Building the Kantorovich potential of three electrons on 9 sites of a Lieb lattice

A finite lattice model has three electrons, at most one per site. The sites are A (0,0), B (1,0), C (2,0), D (3,0), E (4,0), F (5,0), G (4,1), H (3,2), J (4,2):

  A B C D E F
          G
        H J

The gate-screened pair energy 120(1/r − 1/√(r² + 36)) is rounded to w = 100, 65, 41, 35, 24, 22, 20, 16, 13, 13, 11, 9 at squared distances r² = 1, 2, 4, 5, 8, 9, 10, 13, 16, 17, 20, 25. The mean occupations are ρ = A 0.2, B 0.2, C 0.2, D 0.4, E 0.4, F 0.4, G 0.4, H 0.4, J 0.4. A plan is a mixture of configurations (lists of occupied sites) with these means, and V is the least mean repulsion of any plan. No quantum state with these occupations has less.

The pair energies are
    B   C   D   E   F   G  H   J
A 100  41  22  13   9  13 16  11
B     100  41  22  13  20 24  16
C         100  41  22  35 35  24
D             100  41  65 41  35
E                 100 100 35  41
F                      65 24  35
G                         65 100
H                            100

Given any potential u on the sites, call a configuration's repulsion minus its sum of u its net energy. If c is the lowest of the 84 net energies, averaging gives V ≥ c + Σ u_i ρ_i. Start from u = 0. The lowest configuration is AFH, so V ≥ c = 9 + 16 + 24 = 49.

If every lowest configuration has at most k electrons in a set S, but ρ(S) > k, raising u on S by δ gains δ(ρ(S) − k), until a fuller configuration ties. Each step scans many sets for an S with a large gain. It lists the configurations that are lowest, then one that ties with them soonest and its present net energy. A site written twice counts double, and is raised by 2δ.
1. S = DEFGHJ has ρ = 2.4 but gets 2 from AFH. DFH has 3 there, at 106, so δ = 57. Now u = (0, 0, 0, 57, 57, 57, 57, 57, 57), c = −65, V ≥ 71.8.
2. S = CDEG has ρ = 1.4 but gets at most 1 from AFH, DFH. ADG has 2 there, at 100 − 57 − 57 = −14, so δ = 51. Now u = (0, 0, 51, 108, 108, 57, 108, 57, 57), c = −116, V ≥ 92.2.
3. S = BEFGHJ has ρ = 2.2 but gets at most 2 from ADG, DFH. BEJ has 3 there, at 79 − 108 − 57 = −86, so δ = 30. Now u = (0, 30, 51, 108, 138, 87, 138, 87, 87), c = −176, V ≥ 98.2.
4. S = AG has ρ = 0.6 but gets none from BEJ, DFH. BEG has 1 there, at 142 − 30 − 138 − 138 = −164, so δ = 12. Now u = (12, 30, 51, 108, 138, 87, 150, 87, 87), c = −176, V ≥ 105.4.
5. S = C has ρ = 0.2 but gets none from BEG, BEJ, DFH. CEJ has 1 there, at 106 − 51 − 138 − 87 = −170, so δ = 6. Now u = (12, 30, 57, 108, 138, 87, 150, 87, 87), c = −176, V ≥ 106.6.
6. S = ADGJ has ρ = 1.4 but gets 1 from BEG, BEJ, CEJ, DFH. AEG has 2 there, at 126 − 12 − 138 − 150 = −174, so δ = 2. Now u = (14, 30, 57, 110, 138, 87, 152, 87, 89), c = −178, V ≥ 107.4.
7. S = ABCFGHJ has ρ = 2.2 but gets 2 from AEG, BEG, BEJ, CEJ, DFG, DFH, DGH. CFG has 3 there, at 122 − 57 − 87 − 152 = −174, so δ = 4. Now u = (18, 34, 61, 110, 138, 91, 156, 91, 93), c = −186, V ≥ 108.2.
8. S = AFGHJJ has ρ = 2.2 but gets at most 2 from AEG, BEG, BEJ, CEJ, CFG, DFG, DFH, DGH. AEJ has 3 there, at 65 − 18 − 138 − 93 = −184, so δ = 2. Now u = (20, 34, 61, 110, 138, 93, 158, 93, 97), c = −190, V ≥ 108.6.

The lowest configurations can now be mixed into ρ, and such a plan attains the bound:
probability | configuration | repulsion | sum of u
0.2 | AEJ | 13 + 11 + 41 = 65 | 255
0.2 | BEJ | 22 + 16 + 41 = 79 | 269
0.2 | CFG | 22 + 35 + 65 = 122 | 312
0.2 | DFH | 41 + 41 + 24 = 106 | 296
0.2 | DGH | 65 + 41 + 65 = 171 | 361
Hence V = 0.2·65 + 0.2·79 + 0.2·122 + 0.2·106 + 0.2·171 = 108.6, which is 90.72 below the mean field, Σ_{i<j} w_ij ρ_i ρ_j = 199.32. Relative to that 90.72, the gap was 66% initially, 18% after step 2, 3.5% after step 4, 1.3% after step 6 and 0.44% after step 7.

An error in the potential leaves the bound valid, at this price:
change | a lowest configuration | change in c | change in Σ u_i ρ_i | loss
u_D + 5 | DFG | −5 | 2 | 3
u_D − 5 | AEG | 0 | −2 | 2
u_F + 5 | CFG | −5 | 2 | 3
u_F − 5 | AEG | 0 | −2 | 2
u_H + 5 | DFH | −5 | 2 | 3
u_H − 5 | AEG | 0 | −2 | 2
u_A + 5 | AEG | −5 | 1 | 4
u_A − 5 | BEJ | 0 | −1 | 1